Temple and Schur bounds for Fe₃Ni₂ as a fan of 3 triangles

Sites 1, 5 are Ni²⁺ (s = 1); sites 2, 3, 4 are Fe³⁺ (s = 5/2). H = Σ J Sᵢ·Sⱼ over 7 bonds (model values, cm⁻¹):
J = 40 on 2–5, 3–5, 4–5
J = 34 on 3–4
J = 30 on 2–3
J = 20 on 1–5
J = 10 on 1–2
Bound E(S), the lowest energy of total spin S, and find the ground state's spin.

Bounds are rounded outwards (lower ones down, upper ones up), and the squared elements w and the terms of Schur's sum are rounded up. Errors and differences come from the printed numbers.

With S(…) summing spins, H is H₀ = 30 S(2,4)·S₃ + 40 S(1,2,3,4)·S₅ plus V = 10 S₁·S₂ − 20 S₁·S₅ + 4 S₃·S₄. If S(2,4), S(2,3,4) and S(1,2,3,4) have spins a, b and c, H₀ has Kambe's levels ε = −15 a(a+1) + 15 b(b+1) − 20 c(c+1) + 20 S(S+1) − 171.25. Piece by piece,
  10 S₁·S₂ ≥ −10×1×(5/2 + 1) = −35
  −20 S₁·S₅ ≥ −20×1×1 = −20
  4 S₃·S₄ ≥ −4×(5/2)×(5/2 + 1) = −35
So V ≥ −35 − 20 − 35 = −90.

By Weyl, a sector's nth level is at least its nth ε − 90; ρ is this bound for n = 2. Its first Kambe state has ⟨H⟩ = η ≥ E, where each bond of V adds J × projection factors × the dot product of the groups it joins. V's squared elements w to other states follow from 6j symbols, and only nonzero ones are listed. Temple gives E ≥ η − Σw/(ρ − η) if η < ρ. The Schur complement gives E ≥ L if L < ρ and Σ w/(ε − 90 − L) ≤ η − L.

S = 1/2, 18 multiplets: (a, b, c) = (5, 5/2, 3/2) at ε = −550, (4, 3/2, 3/2) at −475, (4, 3/2, 1/2) at −415, (3, 1/2, 3/2) at −400, …
  η = −550 + 10×(6/7)×(−7/2) − 20×(−2/5)×(−5/2) + 4×(1/2)×(−15) = −630, and ρ = −565.
  To (4, 3/2, 3/2) at −475: w = 10²×11/12 < 91.67
  To (4, 5/2, 3/2) at −400: w = (2×10 + 5×4)²×11/144 < 122.3
  Temple: E ≥ −630 − 213.97/65 ≥ −633.30.
  Schur: L = −632.23 works, as 91.67/67.23 + 122.3/142.23 ≤ 1.364 + 0.86 = 2.224 ≤ 2.23.

S = 3/2, 33 multiplets: (a, b, c) = (5, 5/2, 5/2) at ε = −590, (4, 3/2, 5/2) at −515, (5, 5/2, 3/2) at −490, (5, 7/2, 5/2) at −485, …
  η = −590 + 10×(6/7)×(−1) − 20×(4/35)×(−7/2) + 4×(1/2)×(−15) = −4344/7, between −620.5715 and −620.5714, and ρ = −605.
  To (4, 3/2, 5/2) at −515: w = 10²×77/54 < 142.6
  To (5, 5/2, 3/2) at −490: w = 20²×21/25 = 336
  To (5, 7/2, 5/2) at −485: w = 10²×75/98 < 76.531
  To (4, 5/2, 5/2) at −440: w = (4×10 + 35×4)²×11/7056 < 50.511
  To (4, 7/2, 5/2) at −335: w = 10²×25/2646 < 0.94483
  Temple: E ≥ −620.5715 − 606.58683/15.5714 ≥ −659.53.
  Schur: L = −633.62 works, as 142.6/28.62 + 336/53.62 + 76.531/58.62 + 50.511/103.62 + 0.94483/208.62 ≤ 4.9826 + 6.2664 + 1.3056 + 0.4875 + 0.0046 = 13.0467 ≤ 13.0485.

S = 5/2, 42 multiplets: (a, b, c) = (5, 5/2, 7/2) at ε = −630, (5, 7/2, 7/2) at −525, (5, 5/2, 5/2) at −490, (4, 5/2, 7/2) at −480, …
  η = −630 + 10×(6/7)×(5/2) − 20×(2/7)×(−9/2) + 4×(1/2)×(−15) = −4290/7, between −612.8572 and −612.8571, and ρ = −615.
  To (5, 7/2, 7/2) at −525: w = 10²×405/392 < 103.32
  To (5, 5/2, 5/2) at −490: w = 20²×100/147 < 272.11
  To (4, 5/2, 7/2) at −480: w = (2×10 − 7×4)²×275/7056 < 2.4944
  To (4, 7/2, 7/2) at −375: w = 10²×5/392 < 1.2756
  Temple fails, as η ≥ ρ.
  Schur: L = −627.17 works, as 103.32/12.17 + 272.11/47.17 + 2.4944/57.17 + 1.2756/162.17 ≤ 8.4898 + 5.7688 + 0.0437 + 0.0079 = 14.3102 ≤ 14.3128.

S = 7/2, 42 multiplets: (a, b, c) = (5, 7/2, 9/2) at ε = −565, (5, 5/2, 7/2) at −490, (5, 9/2, 9/2) at −430, (4, 7/2, 9/2) at −415, …
  η = −565 + 10×(37/63)×(7/2) − 20×(2/9)×(−11/2) + 4×(1/2)×(−23/2) = −543, and ρ = −580.
  To (5, 9/2, 9/2) at −430: w = 10²×1001/810 < 123.6
  To (4, 7/2, 9/2) at −415: w = (2×10 − 9×4)²×4/81 < 12.65
  To (5, 7/2, 7/2) at −385: w = 20²×245/324 < 302.5
  To (4, 9/2, 9/2) at −280: w = 10²×11/810 < 1.359
  Temple fails, as η ≥ ρ.
  Schur: L = −580.01 works, as 123.6/60.01 + 12.65/75.01 + 302.5/105.01 + 1.359/210.01 ≤ 2.06 + 0.169 + 2.881 + 0.007 = 5.117 ≤ 37.01. Only L < ρ stops L from rising, although V doesn't couple the first state to the second.

Diagonalization certifies −631.34086 ≤ E(1/2) ≤ −631.34085. Errors from that upper end, relative to η − E ≈ −630 + 631.34085 = 1.34085, with Schur and Ritz keeping the lowest Kambe states exactly:
  Weyl: ≥ −640 (646%)
  Temple: ≥ −633.30 (146%)
  1 state: ≥ −632.23 (66%), ≤ −630 (100%)
  2 states: ≥ −631.48 (10%), ≤ −630.68 (49%)
  3 states: ≥ −631.48 (10%), ≤ −630.69 (49%)
  5 states: ≥ −631.3450 (0.31%), ≤ −631.329 (0.88%)
  9 states: ≥ −631.34146 (0.045%), ≤ −631.3372 (0.27%)
  16 states: ≥ −631.34086 (<0.01%), ≤ −631.34085 (<0.01%)
Second-order perturbation theory, −630 − 91.67/75 − 122.3/150 ≈ −632.04, is too low by 52% of η − E.

For other spins Weyl gives E(9/2) ≥ −560 from (5, 9/2, 11/2), E(11/2) ≥ −435 from (5, 11/2, 13/2), E(13/2) ≥ −280 from (5, 13/2, 15/2), and no less for the rest. That leaves S = 1/2 and 3/2 open. With every sector diagonalized, E(1/2) ≤ −631.34085 and any other spin has E ≥ −627.828, so 1/2 is lowest, by at least 3.51285 cm⁻¹.